Is there a gap in a qubit chain with the move 001 ↔ 010?

Each site of an infinite chain has the states |0⟩, |1⟩, and H = Σhᵢ, where hᵢ acts on 3 consecutive sites as P₁ + 2P₂, with orthogonal projectors on
P₁: |001⟩ − |010⟩
P₂: the span of |000⟩, |101⟩, |110⟩
Bound Δ, the infimum of the positive spectrum over all finite defects and domain walls between zero-energy states.

All bounds are rounded outwards (lower ones down, upper ones up). The percentage width comes from the printed bounds, as does the percentage after “at least”, which is rounded down.

The moves conserve the count N(1). Up to period 3, the repeating pattern on which no term acts is 1.

Upper bounds. H maps a finite defect in such patterns only to other shapes and positions of it, and any positive level among these is at least Δ. A search of hundreds of defects for low levels gave these examples:
- …111 01100 111… and …111 011010 111… form a closed class, which stays in place. On it 2H = [[13,−1], [−1,21]]. Here the lowest level is (17 − √17)/2 ≤ 6.439.
- …111 0 111… cannot move. On it H = 4.
- …111 00 111… and …111 010 111… form a closed class, which stays in place. On it 2H = [[5,−1], [−1,13]]. Here the lowest level is (9 − √17)/2 ≤ 2.43845.

On 4 sites, h₁+h₂ splits the strings on which it acts into connected classes:
0000 (and 1 more with this spectrum): 4
0001 0010 0100: [[5,−1,0], [−1,2,−1], [0,−1,1]]/2, characteristic polynomial 4x³ − 16x² + 15x − 2, eigenvalues 0.159, 1.18, 2.66
0011 0101 (and 1 more with this spectrum): [[1,−1], [−1,5]]/2, characteristic polynomial x² − 3x + 1, eigenvalues (3 − √5)/2, (3 + √5)/2
0110 (and 4 more with this spectrum): 2

On 5 sites, h₁+h₂+h₃ has these classes:
00000: 6
00001 00010 00100 01000: [[9,−1,0,0], [−1,6,−1,0], [0,−1,2,−1], [0,0,−1,5]]/2, characteristic polynomial (x − 3)(2x³ − 16x² + 35x − 18), eigenvalues 0.744, 2.60, 3, 4.66
00011 00101 00110 01001 01010: [[5,−1,0,0,0], [−1,6,0,−1,0], [0,0,5,0,−1], [0,−1,0,2,−1], [0,0,−1,−1,6]]/2, characteristic polynomial (4x² − 22x + 29)(4x³ − 26x² + 49x − 24), eigenvalues 0.761, (11 − √5)/4, 2.28, (11 + √5)/4, …
00111 01011: [[1,−1], [−1,5]]/2, characteristic polynomial x² − 3x + 1, eigenvalues (3 − √5)/2, (3 + √5)/2
01100 (and 4 more with this spectrum): 2
01101 (and 5 more with this spectrum): 4
10001 10010 10100: [[5,−1,0], [−1,2,−1], [0,−1,5]]/2, characteristic polynomial (2x − 5)(2x² − 7x + 4), eigenvalues (7 − √17)/4, 5/2, (7 + √17)/4
10011 10101: [[1,−1], [−1,9]]/2, characteristic polynomial x² − 5x + 2, eigenvalues (5 − √17)/2, (5 + √17)/2
11001 11010: [[5,−1], [−1,9]]/2, characteristic polynomial x² − 7x + 11, eigenvalues (7 − √5)/2, (7 + √5)/2

A short certificate, checked exactly, is M = 0.24{h₁,h₂} + 0.76{h₃,h₄} + 0.15{h₁,h₃} + 0.85{h₂,h₄} + {h₁,h₄} + ΣᵢΣ_P aᵢ(P) g(P) Pᵢ ≥ 0, where h = Σg(P) P:
projector | g | a₁, a₂, a₃, a₄ | g − Σa
P₁ | 1 | 0.35, 0.35, 0, −1.19 | 1.49
P₂ | 2 | 0.01, 0.17, 0.3, 0.03 | 1.49
The anticommutators have total weight 1 at each distance up to 3, as in H², and farther terms commute and have products ≥ 0. So the translates of M add up to at most H² − 1.49H, and Δ ≥ 1.49.

Lower bounds. Let εₘ be the least nonzero level of m consecutive terms with open ends. Terms more than 2 apart commute, so their products are ≥ 0, and ‖h‖ ≤ 2. Squaring the block and adding its translates, as Knabe did, then gives Δ ≥ (mεₘ − 2² × 2)/(m − 2), which no length below makes positive. More flexibly, a semidefinite program makes Σᵢⱼhᵢhⱼ/(m − |i − j|) − γΣhᵢ/m + Y⊗1 − 1⊗Y ≥ 0 on the block, where Y acts on the excited states of m − 1 terms, within each class of strings that they connect. Over all translates Y cancels and only distant products are missing, so H² ≥ γH and Δ ≥ γ.
m | largest matrix | εₘ ≥ | in the class of | unknowns in Y | γ | seconds
3 | 5 | 0.3819 | 00111 | 19 | 0.172 | 0.09
4 | 9 | 0.3819 | 001111 | 52 | 1.88 | 0.2
5 | 14 | 0.3819 | 0011111 | 143 | 2.43844 | 0.3
6 | 28 | 0.3819 | 00111111 | – | not run | 0.08
7 | 48 | 0.3819 | 001111111 | – | not run | 0.1
8 | 90 | 0.3819 | 0011111111 | – | not run | 0.2
9 | 165 | 0.3819 | 00111111111 | – | not run | 0.2

What mattered at m = 5. Each version of that inequality is limited by a worst block state (uncertified), whose products at distance 0, 1, … add up to about the best γ, in units of its energy. With Y = 0 it has 69, 31, ≈0, ≈0, ≈0% of its energy on successive terms, whereas Y forces equal shares.
version | % of its energy in the leading parts of h | products by distance | γ
Y = 0 | P₁: 69, P₂: 31 | 1.314, −1.161, ≈0, ≈0, ≈0 | 0.153
no products beyond distance 2 | P₁: 63, P₂: 37 | 1.374, −0.287, −0.327 | 0.760
full | P₂: 84, P₁: 16 | 1.845, −0.126, 0.670, 0.049, ≈0 | 2.43844

So 2.43844 ≤ Δ ≤ 2.43845, a width of under 0.001% of the upper bound. The level ε₉ ≤ 0.3820, with 72, 28, ≈0, ≈0, ≈0, ≈0, ≈0, ≈0, ≈0% of its energy on successive terms, lies at least 84% below Δ: the ends put it inside the bulk gap.